Casimir bounds for Mn₁₃ as a 13-site fragment of the square lattice

All 13 sites are Mn³⁺ (s = 2). H = Σ J Sᵢ·Sⱼ over 16 bonds (model values, cm⁻¹):
J = 12 on 3–4, 3–8, 4–5, 5–10, 8–11, 9–12, 10–13, 11–12, 12–13
J = −8 on 1–2, 2–3, 4–9, 5–6, 6–7, 8–9, 9–10
Bound E₀, the lowest of its 1.2×10⁹ energies, by splitting H into solvable pieces.

Bounds are rounded outwards (lower ones down, upper ones up). Gaps, the slack and its shares come from the printed numbers.

If H is a sum of pieces, E₀ is at least the sum of their lowest eigenvalues. S(A) sums the spins on the sites A, so S(A)² = Σ s(s+1) + 2Σ Sᵢ·Sⱼ. Two such spins of sizes a and b, coupled to c (written a ⊗ b → c), have S(A)·S(B) = [c(c+1) − a(a+1) − b(b+1)]/2. Images are under (1 7)(2 6)(3 5)(8 10)(11 13).

Minimizing each bond, E₀ ≥ −7×8×2×2 − 9×12×2×(2 + 1) = −872. That would need S₁₂·S(9,11,13) = −3×6 = −18, below its minimum −14.

A star is a site with some of its neighbours. A linear program shares the couplings among stars:
  12 S₁₂·S(9,11,13) ≥ −12×2×(6 + 1) = −168
  12 S₄·S(3,5) ≥ −12×2×(4 + 1) = −120
  12 S₈·S(3,11) ≥ −12×2×(4 + 1) = −120; likewise S₁₀·S(5,13)
  −8 S₁·S₂ ≥ −8×2×2 = −32; likewise S₆·S₇
  −8 S₂·S₃ ≥ −8×2×2 = −32; likewise S₅·S₆
  −8 S₄·S₉ ≥ −8×2×2 = −32
  −8 S₈·S₉ ≥ −8×2×2 = −32; likewise S₉·S₁₀
So E₀ ≥ −168 − 120 − 2×120 − 2×32 − 2×32 − 32 − 2×32 = −752. Bicliques such as S(3,9)·S(4,8) gain nothing.

S(A)², S(B)² and S(A)·S(B) commute, so mixed pieces are solvable too, bonded or not:
  12 S₃·S(4,8) ≥ −12×2×(4 + 1) = −120; likewise S₅·S(4,10)
  −6 S₈·S(9,12) + 3 S(9,12)² is least at 2 ⊗ 2 → 4: −6×4 + 3×6 = −6 [2 images]
  12 S₁₁·S(8,12) + 3 S(8,12)² is least at 2 ⊗ 4 → 2: 12×(−10) + 3×20 = −60 [2 images]
  −8 S₁·S₂ ≥ −8×2×2 = −32; likewise S₆·S₇
  −8 S₂·S₃ ≥ −8×2×2 = −32; likewise S₅·S₆
  −8 S₄·S₉ ≥ −8×2×2 = −32
  −2 S₈·S₉ ≥ −2×2×2 = −8; likewise S₉·S₁₀
Pairs in several pieces get their full J: −2 − 6 = −8 on 8–9; 6 − 6 = 0 on 8–12; 2×6 = 12 on 9–12 (and pairs equivalent by symmetry). Subtract the squares' s(s+1) terms, 24×6 = 144. So E₀ ≥ −2×120 − 2×6 − 2×60 − 2×32 − 2×32 − 32 − 2×8 − 144 = −692.

Any state's mean energy bounds E₀ from above. A collinear state with 4, 8, 9, 10, 12 down frustrates 9–12 and gives −8×48 − 7×32 + 48 = −560. In a coupled state Sᵢ acts as gᵢS(A) (projection theorem), with g = 1 at first. Joining A to B adds the energy K times the product S(A)·S(B), where K = Σ J gᵢgⱼ over the bonds between them:
  Align S(1,2,3,5,6,7) to 12: g = 1/6, inner bonds −4×8×4 = −128.
  Align S(4,9) to 4: g = 1/2, inner bonds −8×4 = −32.
  Align S(8,10) to 4: g = 1/2.
  Align S(11,13) to 4: g = 1/2.
  S(11,13) with S₁₂, 4 ⊗ 2 → 2: product (6 − 20 − 6)/2 = −10, K = 2×12×(1/2) = 12, energy −120; g scales by (20 − 10)/6 = 5/3 and −2/3.
  S(1,2,3,5,6,7) with S(4,9), 12 ⊗ 4 → 8: product (72 − 156 − 20)/2 = −52, K = 2×12×(1/6)×(1/2) = 2, energy −104; g scales by (156 − 52)/72 = 13/9 and −4/9.
  S(1…7,9) with S(11,12,13), 8 ⊗ 2 → 10: product (110 − 72 − 6)/2 = 16, K = 12×(−2/3)×(−2/9) = 16/9, energy 256/9; g scales by (72 + 16)/110 = 4/5 and 1/5.
  S(1…7,9,11,12,13) with S(8,10), 10 ⊗ 4 → 6: product (42 − 110 − 20)/2 = −44, K = 2×12×(26/135)×(1/2) − 2×8×(−8/45)×(1/2) + 2×12×(1/6)×(1/2) = 86/15, energy −3784/15.
So E₀ ≤ −128 − 32 − 120 − 104 + 256/9 − 3784/15 = −27352/45, with S = 6.

method | certified E₀ | relative gap to −636.97
16 bonds | ≥ −872.00 | 37%
+ 39 stars | ≥ −752.00 | 18%
+ 4 bicliques | ≥ −752.00 | 18%
13 pieces as above | ≥ −692.00 | 8.6%
best mixed pieces found on pairs, ≤ 6 connected sites, stars or bicliques (0.9 s) | ≥ −679.00 | 6.6%
SDP, ⟨O†O⟩ ≥ 0 for O linear in the spins (43 moments, <0.1 s) | ≥ −857.00 | 35%
SDP, O quadratic (1619 moments, 3 s) | ≥ −642.55 | 0.88%
collinear | ≤ −560.00 | 12%
coupled | ≤ −607.82 | 4.6%
matrix-product state (80 multiplets kept, S = 7, 4 s) | ≤ −636.97 | 0

Uncertified ⟨Sᵢ·Sⱼ⟩, averaged over images, in the matrix-product state (coupled state in brackets): 3.98 (4.00) on 1–2, 3.79 (4.00) on 2–3, −4.62 (−4.33) on 3–4, −4.59 (−4.24) on 3–8, 3.52 (4.00) on 4–9, 2.91 (3.91) on 8–9, −4.31 (−3.67) on 8–11, −1.34 (2.37) on 9–12, −4.05 (−5.00) on 11–12. The last split's slack, −636.97 + 692 = 55.03, divides among its pieces by how far their means in that state (from unrounded correlations) exceed their minima:
piece | mean | minimum | share with images
12 S₃·S(4,8) | −110.6 | −120 | 34%
12 S₁₁·S(8,12) + 3 S(8,12)² | −53.8 | −60 | 23%
−6 S₈·S(9,12) + 3 S(9,12)² | −0.1 | −6 | 21%
−2 S₈·S₉ | −5.8 | −8 | 8%
−8 S₄·S₉ | −28.2 | −32 | 7%
−8 S₂·S₃ | −30.4 | −32 | 6%
−8 S₁·S₂ | −31.84 | −32 | 1%